Moment hierarchy for the transverse-field Ising antiferromagnet on the octahedral lattice, h = 2.5

Spins 1/2 with Pauli matrices X, Y, Z sit on the infinite octahedral lattice (corner-sharing octahedra, as the anions of a cubic perovskite). Its 3D cell has three sites (A1 to A3), and A2(−1,0,0) is A2 shifted by (−1,0,0) cells. Each cell's twelve bonds are equivalent, with J = 1: A1–A2, A1–A2(−1,0,0), A1–A2(0,0,1), A1–A2(−1,0,1), A1–A3, A1–A3(−1,0,0), A1–A3(0,1,0), A1–A3(−1,1,0), A2–A3, A2–A3(0,1,0), A2–A3(0,0,−1), A2–A3(0,1,−1).
H = Σ J ZᵢZⱼ − h Σ Xᵢ counts each bond once, with h = 2.5. Bound the ground-state energy per site, e.

Bounds and proved ranges are rounded outwards (lower ends down, upper ends up). Gaps and percentages come from the printed numbers.

Let z be the mean of ⟨ZZ⟩ over the bonds and x that of ⟨X⟩ over the sites. Then e = 4z − 2.5 x. Squares give a first bound. Products are symmetrized, so that anticommuting strings cancel, and a string outside H is bounded by ±1.
Call A1 site 0 and A2, A3, A2(−1,0,0), A2(0,0,1), A3(−1,0,0), A3(0,1,0), A2(−1,0,1), A3(−1,1,0) sites 1 to 8, with T₁ = Z₀Z₁+Z₀Z₂+Z₀Z₃+Z₀Z₄+Z₀Z₅+Z₀Z₆+Z₀Z₇+Z₀Z₈ and T₂ = X₀. For V = −1.5 − 0.18 T₁ + T₂,
  0 ≤ V² = 2.25 + 0.54 T₁ − 3T₂ + 0.0324 T₁² − 0.36 T₁T₂ + T₂².
On average T₁ = 8z, T₂ = x, T₁² ≤ 48 + 16z, T₁T₂ = 0 and T₂² = 1, so 4.8384 z − 3x ≥ −4.8052.
Multiplying by 0.8267 gives e ≥ −3.97246 + R, with the remainder R = 0.0001 z − 0.0199 x (rounded away from zero). Since z ≥ −1 and x ≤ 1, R ≥ −0.02. So e ≥ −3.9925.

Any state bounds e from above. These repeat a unit along the given cell vectors, perhaps with commuting or disjoint gates on top, so that interval arithmetic can evaluate them on the infinite lattice.
optimized unit | repeated by | e ≤
three unentangled spins | (1,0,0) (0,1,0) (0,0,1) | −2.6875 + 10⁻⁶
three spins with 12 commuting gates exp(−iθSᶻSᶻ), one a bond, in local axes | (1,0,0) (0,1,0) (0,0,1) | −2.7934
one 12-site cluster | (1,1,−2) (1,0,1) (0,1,1) | −2.7461
one 12-site cluster joined by three 4-site gates | (1,1,−2) (1,0,1) (0,1,1) | −2.7838

The matrix ⟨P†Q⟩ over any list of operators is positive semidefinite in every state. A ground state averaged over symmetries keeps its energy, so entries can be equated under translations and 48 point operations, and many vanish or coincide by spin symmetries and time reversal. Optimizing over the remaining entries, or moments, is a semidefinite program, whose dual certificate is verified in interval arithmetic. The list is centred on A1, with 1 included, and reach is the sum of an operator's sites' distances from the centre, in bonds. For example, with A1, A2, A3, A2(−1,0,0) as sites 0 to 3, the matrix's real part includes
P \ Q | Z₀ | Z₁ | Z₂ | Z₃ | iY₀
Z₀ | 1 | z | z | z | x
Z₁ | z | 1 | z | ⟨Z₁Z₃⟩ | 0
Z₂ | z | z | 1 | ⟨Z₂Z₃⟩ | 0
Z₃ | z | ⟨Z₁Z₃⟩ | ⟨Z₂Z₃⟩ | 1 | 0
iY₀ | x | 0 | 0 | 0 | 1

rung | operators added (how many) | moments | e ≥ | relative gap to −2.7934 | uncertified z, x | seconds
1 | X, Y, Z to reach 1 (27); H's own bond strings to reach 1 (8) | 21 | −3.0545 | 9.3% | −0.29, 0.75 | <0.1
2 | X, Y, Z to reach 3 (321); H's own bond strings to reach 4 (96) | 355 | −2.9244 | 4.7% | −0.27, 0.73 | 1
3 | other Pauli strings on bonds to reach 2 (128) | 834 | −2.8755 | 2.9% | −0.21, 0.81 | 3
4 | other Pauli strings on bonds to reach 3 (448) | 1789 | −2.8654 | 2.6% | −0.21, 0.82 | 13

Starting from rung 3's −2.8755, each group of operators is either dropped or extended by one shell, and the extensions' gains were used to choose rung 4:
operators | e ≥ if dropped | next reach (how many) | moments | e ≥ if extended
X, Y, Z | −2.9772 | not run | – | –
H's own bond strings | −2.8905 | 5 (216) | 1106 | −2.8754
other Pauli strings on bonds | −2.9244 | 3 (448) | 1789 | −2.8654
Dropping X, Y, Z costs most, 0.1017 or 124% of that rung's gap. Of the extensions that were run, that of other Pauli strings on bonds gains most, 0.0101 or 12% of that rung's gap.

Rung 4 raises the −3.9925 worked out above to −2.8654, with a separate certificate that isn't printed. So −2.8654 ≤ e ≤ −2.7934, which is 0.1059 to 0.1779 below the unentangled state's −2.6875. Diagonalizing 12 sites with periods (1,1,1) (1,1,−1) (1,−1,1) gives an uncertified −2.8697, which the lower bound rules out for the infinite lattice. Minimizing and maximizing a mean under rung 3 and e ≤ −2.7934 bounds it too.
symmetry-averaged mean | rung 4, uncertified | best trial state | proved range
z | −0.206 | −0.179 | −0.295 to −0.104
x | 0.816 | 0.832 | 0.646 to 0.950
ZZ on A1–A1(1,0,0) (2 steps) | 0.309 | not run | 0.026 to 0.575
ZZ on A1–A1(0,1,0) (2 steps) | 0.126 | not run | −0.082 to 0.524
ZZ on A1–A1(0,1,1) (3 steps) | −0.044 | not run | −0.534 to 0.527
ZZ on A1–A2(1,0,0) (3 steps) | −0.133 | not run | −0.278 to 0.025
ZZ on A1–A1(2,0,0) (4 steps) | 0.262 | not run | not run

At other values of h, rung 3 and a state with commuting gates, its repeating unit and angles chosen afresh for each row, give these bounds, beside the rung's uncertified means:
h | e ≥ | e ≤ | relative gap | z | x | ZZ on A1–A1(1,0,0)
1 | −1.8406 | −1.7708 | 3.9% | −0.32 | 0.58 | 0.58
1.5 | −2.1471 | −2.0631 | 4.1% | −0.29 | 0.65 | 0.53
2 | −2.4916 | −2.4034 | 3.7% | −0.26 | 0.73 | 0.44
3 | −3.2980 | −3.2374 | 1.9% | −0.16 | 0.88 | 0.21
3.5 | −3.7501 | −3.7130 | 1.0% | −0.13 | 0.92 | 0.13
4.5 | −4.6945 | −4.6764 | 0.39% | −0.10 | 0.96 | 0.07